Self-gravitating matter in 2D: 3 spin-polarized fermions

In the 2D continuum, with ħ = G = m = 1, 3 spin-polarized fermions have H = Σ pᵢ²/2 − Σ 1/rᵢⱼ, with 3 pairs. Bound the lowest energy E at zero total momentum.

Final and intermediate bounds are rounded outwards (lower ones down, upper ones up). Gaps come from the printed bounds.

1. Pairs. Since Σ pᵢ² = Σ (pᵢ − pⱼ)²/3, H is 2/3 of a sum over pairs of −∇² − 3/(2r), whose lowest even and odd levels are −9/4 and −1/4. Ignoring the Pauli principle, E ≥ −2·(9/4) = −4.5.
But all pairs are odd in space, and E ≥ −(2/3)(3·(1/4)) = −0.5.

2. Each particle as a nucleus. Following Lévy-Leblond, H = Σᵢ Σⱼ (pⱼ²/4 − 1/(2rᵢⱼ)) over j ≠ i. For each i the other 2 are independent fermions with levels −1/(4n²), where n = 1/2, 3/2, 5/2, … has 1, 3, 5, … orbitals.
For three choices of i they fill the shells as 1, 1, and Σ 1/n² = 1/(1/4) + 1/(9/4) = 40/9.
So E ≥ −(1/4)·(3·(40/9)) = −10/3 ≥ −3.3334.

3. A determinant. Fill the unit oscillator's orbitals, labelled by right and left circular quanta: (0,0) (1,0) (0,1) for all spins parallel. The pair distribution follows from the form factors ⟨a|e^(ik·r)|b⟩, quoted without e^(−x/2), where x = k²/2. Each mode contributes the Laguerre polynomial Lₙ(y) on the diagonal, and the squared modulus (m!/n!)y^(n−m)[Lₘ^(n−m)(y)]² between m < n quanta, with y = x/2. The squared form factors between different orbitals are x/2 for (0,0)(1,0), (0,0)(0,1); x²/4 for (1,0)(0,1).
The diagonal form factors sum to 3 − x, whose square is 9 − 6x + x².
Exchange removes the sum of all squared moduli, 3 + x².
Halving the rest, Σ⟨e^(ik·rᵢⱼ)⟩ = (3 − 3x)e^(−x). By Fourier transformation, xʲe^(−x) adds to ⟨rˢ⟩ the Gaussian's value times (−s/2)(1 − s/2)…(j − 1 − s/2).
In Σ⟨1/rᵢⱼ⟩ the powers of x count as 1, 1/2 times √(π/2), which gives (3 − 3/2)·√(π/2) ≥ 1.8799.
No particle can lose a quantum, so the centre of mass is in its ground state, and the relative motion has the oscillator energy 2 + 2 = 4, half of it kinetic.
The best dilation gives E ≤ −1.8799²/8 ≤ −0.4417. Jensen's inequality with Σ⟨rᵢⱼ²⟩ = 12 would have given only −3³/(12·8) ≤ −0.2812.

Result: −0.5 ≤ E ≤ −0.4417. Relative to the trial state's total binding, 0.4417, the gaps are 919% (pairs), 13.2% (even and odd pairs) and 655% (Lévy-Leblond). As bosons in one Gaussian, the 3 would reach −(3·√(π/2))²/4 ≤ −3.5342, so the Pauli principle costs at least 3.0342.

Second case. With ħ = G = m = 1, 3 fermions (2 up, 1 down) have H = Σ pᵢ²/2 − Σ 1/rᵢⱼ, with 3 pairs.

1. Pairs. Since Σ pᵢ² = Σ (pᵢ − pⱼ)²/3, H is 2/3 of a sum over pairs of −∇² − 3/(2r), whose lowest even and odd levels are −9/4 and −1/4. Ignoring the Pauli principle, E ≥ −2·(9/4) = −4.5.
The swaps of internal states sum to at least the total content (column − row) of the Young diagram with rows 2, 1, which is 1 − 1 = 0. So on average at least 3/2 pairs are odd in space, and E ≥ −(2/3)((3/2)(9/4) + (3/2)(1/4)) = −2.5.

2. Each particle as a nucleus. Following Lévy-Leblond, H = Σᵢ Σⱼ (pⱼ²/4 − 1/(2rᵢⱼ)) over j ≠ i. For each i the other 2 are independent fermions with levels −1/(4n²), where n = 1/2, 3/2, 5/2, … has 1, 3, 5, … orbitals.
For two choices of i they fill the shells as 2, and Σ 1/n² = 2/(1/4) = 8.
For one choice of i they fill the shells as 1, 1, and Σ 1/n² = 1/(1/4) + 1/(9/4) = 40/9.
So E ≥ −(1/4)·(2·8 + 40/9) = −46/9 ≥ −5.112.

3. A determinant. Fill the unit oscillator's orbitals, labelled by right and left circular quanta: (0,0) (1,0) for spin up; (0,0) for spin down. The squared form factors between different orbitals are x/2 for (0,0)(1,0).
The diagonal form factors sum to 3 − x/2, whose square is 9 − 3x + x²/4.
Exchange removes the sum of all squared moduli, 2 + x²/4 (spin up) and 1 (spin down).
Halving the rest, Σ⟨e^(ik·rᵢⱼ)⟩ = (3 − 3x/2)e^(−x).
In Σ⟨1/rᵢⱼ⟩ the powers of x count as 1, 1/2 times √(π/2), which gives (3 − 3/4)·√(π/2) ≥ 2.8199.
No particle can lose a quantum, so the centre of mass is in its ground state, and the relative motion has the oscillator energy 1 + 2 = 3, half of it kinetic.
The best dilation gives E ≤ −2.8199²/6 ≤ −1.325. Jensen's inequality with Σ⟨rᵢⱼ²⟩ = 9 would have given only −3³/(9·6) = −0.5.

Result: −2.5 ≤ E ≤ −1.325. Relative to the trial state's total binding, 1.325, the gaps are 240% (pairs), 88.7% (even and odd pairs) and 286% (Lévy-Leblond). As bosons in one Gaussian, the 3 would reach −(3·√(π/2))²/4 ≤ −3.534, so the Pauli principle costs at least 1.034.